O(6) quantum rotors on the anisotropic triangular lattice

Each site of the infinite anisotropic triangular lattice (parallel chains, joined by zigzag bonds) has a unit vector n with 6 components, whose squared angular momentum L² has levels l(l + 4). A site has 2 chain bonds and 4 zigzag bonds.
H = ½ Σ L_i² − 20 Σ_chain n_i·n_j − 5 Σ_zigzag n_i·n_j.
Bound the ground-state energy per site, e.

Bounds are rounded outwards (lower ones down, upper ones up). Gaps come from the printed bounds.

Write the coupling as −30n·γn, where the matrix γ has 1/3 on chain bonds and 1/12 on zigzag bonds. Then −1 ≤ γ ≤ 1, and dropping L² gives e ≥ −30. Next give each bond the share |γ_ij| of its ends' kinetic energy. Its ground state is rotation invariant, and there it is |γ_ij| times the pendulum L² − 60 cos θ, with cos θ = n_i·n_j, which is tridiagonal on the zonal harmonics C_l, since cos θ C_l = ((l + 4)C_(l+1) + l C_(l−1))/(2l + 4). Its off-diagonal entries are negative, so putting any positive numbers in place of the C_l bounds it by the least ratio of a row's value to its C_l. Successive ratios C_l/C_(l−1) = 0.61, 0.505, 0.421, 0.353, 0.3, 0.264, 0.304, 1, 1, … give at least −36.66. The shares add up to ½ per site, so e ≥ −18.330.

Completing a square gives L_i² ≥ div F_i − F_i² for any tangent field F_i. For a matrix B = b(γ), let F_i be the part of (Bn)_i tangent to the sphere, and s = n_i·(Bn)_i. Then L_i² ≥ 5(B_ii − s) + s² − (Bn)_i², and s² − 5s ≥ −25/4. What is left of H is a quadratic form in unit vectors, which its extreme eigenvalue bounds, so
e ≥ (5/2) tr b − 25/8 − ½ max(b² + 60γ),
with the trace taken per site and the maximum over −1 ≤ γ ≤ 1. Closed walks, with steps u = 1/3 and v = 1/12, give tr γ² = 2u² + 4v² = 1/4, tr γ³ = 12uv² = 1/36, tr γ⁴ = 6u⁴ + 48u²v² + 36v⁴ = 65/576, tr γ⁵ = 120u³v² + 240uv⁴ = 5/144 and tr γ⁶ = 20u⁶ + 360u⁴v² + 1260u²v⁴ + 400v⁶ ≈ 0.0652, while tr γ = 0.
b = 6.22 − 4.82γ has tr b = 6.22 and b² + 60γ = 38.6884 + 0.0392γ + 23.2324γ² ≤ 61.96, so e ≥ −18.555.
b = 7.67 − 4.65γ − 2.39γ² has tr b = 7.0725 and b² + 60γ = 58.8289 − 11.331γ − 15.0401γ² + 22.227γ³ + 5.7121γ⁴ ≤ 60.397, so e ≥ −15.643.
b = 7.76 − 3.93γ − 2.04γ² − 1.31γ³ has tr b ≈ 7.21361 and b² + 60γ = 60.2176 − 0.9936γ − 16.2159γ² − 4.2968γ³ + 14.4582γ⁴ + 5.3448γ⁵ + 1.7161γ⁶ ≤ 60.233, so e ≥ −15.208.
The spherical model's b = √(60 − 60γ) has tr b ≥ 7.4113 by Gauss quadrature, so e ≥ −14.597, which is the spin-wave energy less 25/8.

From above, independent rotors with |ψ|² = exp(κ cos θ) have ⟨cos θ⟩ = m(κ) = I₃(κ)/I₂(κ) and energy (5/8)κm − 30m². At κ = 13, m = 0.819672 and e ≤ −13.496. If |ψ|² is the distribution of the directions of correlated Gaussian vectors, the bound is only −12.430.

The table collects the lower bounds, by the degree of b. Gaps to −13.496 are relative to the best trial state's |e|, 13.496.
method | e ≥ | gap | seconds
single bonds | −18.330 | 36% | –
degree 1 | −18.555 | 37% | 0.007
degree 2 | −15.643 | 16% | 0.008
degree 3 | −15.208 | 13% | 0.01
degree 5 | −14.778 | 9.5% | 0.02
degree 8 | −14.646 | 8.5% | 0.08
square root | −14.597 | 8.2% | 0.1
So −14.597 ≤ e ≤ −13.496. Second-order perturbation theory gives −(400 + 2 × 25)/30 ≈ −15.000, below the proved floor. Spin waves give −30 + 5/2 × 7.411 ≈ −11.47, above a trial state.

With the coupling scaled, and the better lower bound's gap relative to the size of the upper bound:
factor | e ≥ (bonds) | e ≥ (square root) | e ≤ | state | gap
1/8 | −0.818 | −0.304 | −0.210 | Gaussian | 45%
1/4 | −2.63 | −1.37 | −0.92 | Gaussian | 49%
1/2 | −7.33 | −5.03 | −4.19 | product | 20%
2 | −42.68 | −36.93 | −35.45 | product | 4.2%
4 | −94.72 | −86.07 | −84.10 | product | 2.3%
16 | −427.52 | −409.02 | −405.35 | product | 0.91%